Weighted clusters for the spin-1 Heisenberg model on the rectangular lattice, J = (−1, 0.5)

Spins 1 sit on the infinite rectangular lattice (a square lattice of coupled chains). Its 2D cell has one site (A), and A(1,0) is A shifted by (1,0) cells. Each cell's two bonds form two symmetry classes:
class 1, J₁ = −1: A–A(1,0) (making chains)
class 2, J₂ = 0.5: A–A(0,1) (making chains)
H = Σ J Sᵢ·Sⱼ counts each bond once, with ħ = 1. Bound the ground-state energy per site, e.

Bounds are rounded outwards (lower ones down, upper ones up), and a tiny safety margin can shift even round values. Gaps and percentages come from the printed numbers.

Let c₁, c₂ be the means of ⟨S·S⟩ over each class. Then e = −c₁ + 0.5 c₂. Adding angular momenta shows −c₁ ≥ −1 on a bond and 2c₂ ≥ −3 on a two-arm star (A, A(0,1), A(0,−1)). Multiplying by 1 and 0.25 and summing gives e ≥ −1.7500.

Any state bounds e from above. These repeat a unit along the given cell vectors, perhaps with commuting or disjoint gates on top, so that interval arithmetic can evaluate them on the infinite lattice.
optimized unit | repeated by | e ≤
two unentangled spins | (1,0) (0,2) | −1.5 + 10⁻⁶
two spins with 4 commuting gates exp(−iθSᶻSᶻ), one a bond, in local axes | (1,0) (0,2) | −1.5448
one 10-site cluster | (3,2) (2,−2) | −1.5292
one 10-site and one 8-site cluster joined by four 3-site and three 2-site gates | (4,−2) (1,4) | −1.5474

For Anderson's cluster bound, spread one cell's total couplings, −1 for c₁ and 0.5 for c₂, over the matching terms in a cluster, to make an operator W. Averaged over its symmetry copies, ⟨W⟩ = e in the ground state, so e ≥ λ for its lowest eigenvalue λ. The weights can be tuned, and other terms added with weights that cancel over equivalent places, since neither changes that average. These are six of 29 clusters tried with tuned weights, each the best trade-off of bound and simplicity in its size range, except V, picked as a weaker contrast:
I, a class-2 bond with two of its six neighbours: A, A(0,1), A(−1,0), A(1,0)
II, A with its four neighbours: A, A(0,1), A(0,−1), A(1,0), A(−1,0)
III, A with its four neighbours and two further sites: A, A(0,1), A(0,−1), A(1,0), A(−1,0), A(0,2), A(0,−2)
IV, a square with four of its eight neighbours: A, A(1,0), A(1,1), A(0,1), A(−1,0), A(−1,1), A(0,−1), A(1,−1)
V, a class-2 bond with two of its six neighbours and four further sites: A, A(0,1), A(0,−1), A(0,2), A(1,−1), A(−1,−1), A(1,2), A(−1,2)
VI, A with its four neighbours and four further sites: A, A(0,1), A(0,−1), A(1,0), A(−1,0), A(1,1), A(1,−1), A(−1,1), A(−1,−1)

The table has certified lower bounds on e, with the number of free weights in brackets. The gap is from a row's best bound to the best trial state's energy, relative to that energy's magnitude, 1.5474.
cluster | sites | bonds by class | equal weights | tuned weights | added pair terms | added four-site terms | gap | seconds
I | 4 | 2+1 | −1.7427 | none free | none free | none free | 13% | <0.1
II | 5 | 2+2 | −1.6866 | none free | none free | none free | 9.0% | <0.1
III | 7 | 2+4 | −1.6717 | −1.6358 (1) | −1.6328 (4) | none free | 5.5% | 0.5
IV | 8 | 5+5 | −1.6454 | −1.6290 (8) | −1.6167 (40) | −1.6166 (161) | 4.5% | 44
V | 8 | 4+3 | −1.6630 | −1.6630 (1) | −1.6563 (4) | none free | 7.0% | 0.5
VI | 9 | 6+6 | −1.6270 | −1.6140 (2) | −1.6090 (10) | not run | 4.0% | 2
On VI, tuned weights close 16% of the gap from −1.6270 and added pair terms 6.3%. The 7 sites of III beat the 8 of V by 0.0235.

Number the sites of VI from 1 to 9. Each row's terms share its weight evenly.
for | terms | equal weight | mean in a ground state of that W | tuned weight
c₁ | 1–4, 1–5 | −1/3 | 0.955 | −1.1
c₁ | 2–6, 2–8, 3–7, 3–9 | −2/3 | 0.977 | 0.1
c₂ | 1–2, 1–3 | 1/6 | −1.268 | 0.2
c₂ | 4–6, 4–7, 5–8, 5–9 | 1/3 | −1.337 | 0.3
Equal weights let c₂ be −1.337 on 4–6 but −1.268 on the equivalent 1–2. Tuning gives these two terms the weights 0.075 and 0.10, and both means become −1.273 in a mixture of the tuned W's lowest states. For total Sᶻ = 1, 2, 3, 4, 5, W's lowest levels are −1.6142, −1.6142, −1.6142, −1.4978, −1.3537, and no other sector goes below the least of them. With these rounded weights, interval Cholesky factorization proves W ≥ −1.6142, so e ≥ −1.6142. The table's −1.6140 comes from a separate certificate, with the weights tuned to seven decimals.

That optimum still tells apart operators that the lattice makes equivalent. Added terms equalize the set below, the best of up to four tried, using one of the eight further free weights.
added terms | mean beforehand | weight
S·S on 1–6, 1–7, 1–8, 1–9 | −1.088 | 0.1
S·S on 2–4, 2–5, 3–4, 3–5 | −1.144 | −0.1
The four earlier weights are now −1.1, 0.1, 0.3, 0.2. With this rounding, W ≥ −1.6100, so e ≥ −1.6100, a gain of 0.0042. The table's −1.6090 comes from a separate certificate, with all ten free weights tuned to seven decimals.

The best lower bound is the table's entry for VI with added pair terms, whose certificate isn't printed. So −1.6090 ≤ e ≤ −1.5474, which is 0.0474 to 0.1090 below the unentangled state's −1.5. Quantum Monte Carlo on 900 sites at temperature 1/20 gives an uncertified −1.5688 ± 0.0004, 65% of the way from the lower bound to the upper.
uncertified mean | optimum of cluster VI | best trial state | difference × coefficient in e
c₁ | 0.9797 | 0.9708 | 0.0089
c₂ | −1.2587 | −1.1534 | 0.0527
The last column adds up to 0.0616, which is cluster VI's gap.

Retuning cluster IV, without added terms, at other values of J₂ gives these bounds, beside its uncertified means:
J₂ | e ≥ | c₁ | c₂
−0.1 | −1.1001 | 1.00 | 1.00
0.1 | −1.1215 | 1.00 | −1.23
0.3 | −1.3717 | 0.99 | −1.27
0.7 | −1.8918 | 0.96 | −1.32
0.9 | −2.1586 | 0.95 | −1.34
1.3 | −2.7012 | 0.92 | −1.37
Used as a trial state at another J₂, the original ground state has energy e + (c₂)(J₂ − 0.5), which can't be below that row's bound. Since e ≤ −1.5474, J₂ = 1.3 gives c₂ ≥ (−2.7012 + 1.5474)/0.8 ≥ −1.443 and J₂ = 0.1 gives c₂ ≤ (−1.1215 + 1.5474)/(−0.4) ≤ −1.064.